A sum of squares for a multi-spin Ising model in a transverse field on an infinite decorated chain of four sites per cell

Each site has a spin ½ with Pauli matrices X, Y, Z, and a string is a product of these. H is the sum of h over all shifts of the site numbers by multiples of 4. Enclose the ground-state energy per cell, e₀, for
  (a) h = −Z₁Z₄Z₅ − 2Z₁Z₅Z₆ − 2X₁ − X₂ − 2X₃ − X₄
  (b) h = −3Z₁Z₄Z₅ − 3Z₁Z₅Z₆ − 2X₁ − X₂ − X₃ − X₄

Bounds are rounded outwards (lower ones down, upper ones up). Unless stated otherwise, percentages come from the rounded numbers as printed.

(a) Giving each term its own lowest eigenvalue, e₀ ≥ −9. The aim is to write the energy as a constant plus squares A†A, whose means cannot be negative. H is unchanged by shifts. Average the ground state over them, and write ≃ between operators that then have equal means. In A†A, two strings with real coefficients leave a cross term only if they commute, and a relative factor i reverses that. Take
  A₁ = 5 − Z₁Z₄Z₅ − 2Z₁Z₅Z₆ − 2X₅ − 2X₆
    A₁² = 38 − 10Z₁Z₄Z₅ − 20Z₁Z₅Z₆ − 20X₅ − 20X₆ + 4Z₄Z₆ + 4Z₁Z₄Z₅X₆ + 8X₅X₆ ≃ 38 − 10Z₁Z₄Z₅ − 20Z₁Z₅Z₆ − 20X₁ − 20X₂ + 4Z₄Z₆ + 4Z₁Z₄Z₅X₆ + 8X₁X₂
  A₂ = 4Z₁Z₄Z₅ − 2Z₁Z₅Z₆ − X₆ − 4iZ₁Y₄Z₅
    A₂†A₂ = 37 − 16Z₄Z₆ − 8Z₁Z₄Z₅X₆ − 32X₄
  A₃ = 2 − 4X₁ + X₂ − iY₁Z₄Z₅ − 2iY₁Z₅Z₆
    A₃†A₃ = 26 − 16X₁ + 4X₂ − 8X₁X₂ − 8Z₁Z₄Z₅ − 16Z₁Z₅Z₆ + 4Z₄Z₆
Let W = 2A₁² + A₂†A₂ + 2A₃†A₃, and compare it with the energy term by term:
operator | coefficient in W | in 36h
Z₁Z₄Z₅ | 2·(−10) + 2·(−8) = −36 | −36
Z₁Z₅Z₆ | 2·(−20) + 2·(−16) = −72 | −72
X₁ | 2·(−20) + 2·(−16) = −72 | −72
X₂ | 2·(−20) + 2·4 = −32 | −36
X₃ | 0 | −72
X₄ | −32 | −36
Z₄Z₆ | 2·4 − 16 + 2·4 = 0 | 0
Z₁Z₄Z₅X₆ | 2·4 − 8 = 0 | 0
X₁X₂ | 2·8 + 2·(−8) = 0 | 0
1 | 2·38 + 37 + 2·26 = 165 | 0
So 36h ≃ W − 165 − 4X₂ − 72X₃ − 4X₄. As ⟨W⟩ ≥ 0 and no string's mean exceeds 1 in size, e₀ ≥ (−165 − 4 − 72 − 4)/36 = −245/36 ≥ −6.8056.

For an upper bound, start from the state with X₁ = X₂ = X₃ = X₄ = 1, repeated every four sites. With c = cos θ and s = sin θ, U = exp(iθG/2) has U†PU = cP + i·sPG if P anticommutes with G. Apply U, with all its repeats, in turn for
  G = Z₁Z₅Y₆, c₁ = 12/13, s₁ = 5/13
  G = Z₁Y₄Z₅, c₂ = 40/41, s₂ = 9/41
Only products of the fixed strings have nonzero means in the starting state, so ⟨Z₁Z₄Z₅⟩ = s₂ = 9/41, ⟨Z₁Z₅Z₆⟩ = s₁ = 5/13, ⟨X₁⟩ = c₁²c₂² = 230400/284089, ⟨X₂⟩ = c₁ = 12/13, ⟨X₃⟩ = 1, ⟨X₄⟩ = c₂ = 40/41. This gives ⟨h⟩ = −9/41 − 2·(5/13) − 2·(230400/284089) − 12/13 − 2 − 40/41 ≤ −6.5094.

Hence −6.8056 ≤ e₀ ≤ −6.5094, a gap of 4.6% of the trial energy's depth below the spectrum's mean (at 0). A ring of 12 sites gives −6.558 (uncertified). Of the unrounded lower bound's slack in that ring, in shares rounded to add up, the squares in turn hold 34%, 12%, 45%, and the leftover terms 9%.

(b) Term by term, e₀ ≥ −11. Average as before. Take
  A₁ = 3 − 3Z₁Z₄Z₅ − X₄ + iY₁Z₄Z₅
    A₁†A₁ = 20 − 18Z₁Z₄Z₅ − 6X₄ − 6X₁ − 2Y₁Y₄Z₅
  A₂ = 9 − 10Z₁Z₅Z₆ + 3iZ₁Y₅Z₆ + 5iZ₁Z₅Y₆
    A₂†A₂ = 215 − 180Z₁Z₅Z₆ − 60X₅ − 100X₆ + 30X₅X₆ ≃ 215 − 180Z₁Z₅Z₆ − 60X₁ − 100X₂ + 30X₁X₂
  A₃ = 1 − 3X₁ + X₂ − iZ₁Y₄Z₅ − 3iY₁Z₅Z₆
    A₃†A₃ = 21 − 6X₁ + 2X₂ − 6X₁X₂ + 6Y₁Y₄Z₅ − 18Z₁Z₅Z₆
Let W = 15A₁†A₁ + A₂†A₂ + 5A₃†A₃:
operator | in W | in 90h
Z₁Z₄Z₅ | 15·(−18) = −270 | −270
Z₁Z₅Z₆ | −180 + 5·(−18) = −270 | −270
X₁ | 15·(−6) − 60 + 5·(−6) = −180 | −180
X₂ | −100 + 5·2 = −90 | −90
X₃ | 0 | −90
X₄ | 15·(−6) = −90 | −90
Y₁Y₄Z₅ | 15·(−2) + 5·6 = 0 | 0
X₁X₂ | 30 + 5·(−6) = 0 | 0
1 | 15·20 + 215 + 5·21 = 620 | 0
So 90h ≃ W − 620 − 90X₃. Thus e₀ ≥ (−620 − 90)/90 = −71/9 ≥ −7.8889.

For an upper bound, take these blocks side by side (unnormalized, with Z = 1 on ↑), repeated every four sites:
  |↑⟩ + 7|↓⟩ on site 1, with ⟨X₁⟩ = 7/25, ⟨Z₁⟩ = −24/25
  5|↑⟩ + |↓⟩ on site 2, with ⟨X₂⟩ = 5/13, ⟨Z₂⟩ = 12/13
  |↑⟩ + |↓⟩ on site 3, with ⟨X₃⟩ = 1
  5|↑⟩ + |↓⟩ on site 4, with ⟨X₄⟩ = 5/13, ⟨Z₄⟩ = 12/13
A term's mean is the product of its parts' means in the blocks. This gives ⟨h⟩ = −3·(−24/25)·(12/13)·(−24/25) − 3·(−24/25)·(−24/25)·(12/13) − 2·(7/25) − 5/13 − 1 − 5/13 ≤ −7.4334.

Hence −7.8889 ≤ e₀ ≤ −7.4334, a gap of 6.1% of the trial energy's depth below the spectrum's mean (at 0). A ring of 12 sites gives −7.575. The squares hold 23%, 25%, 52%, and the leftover terms 0%.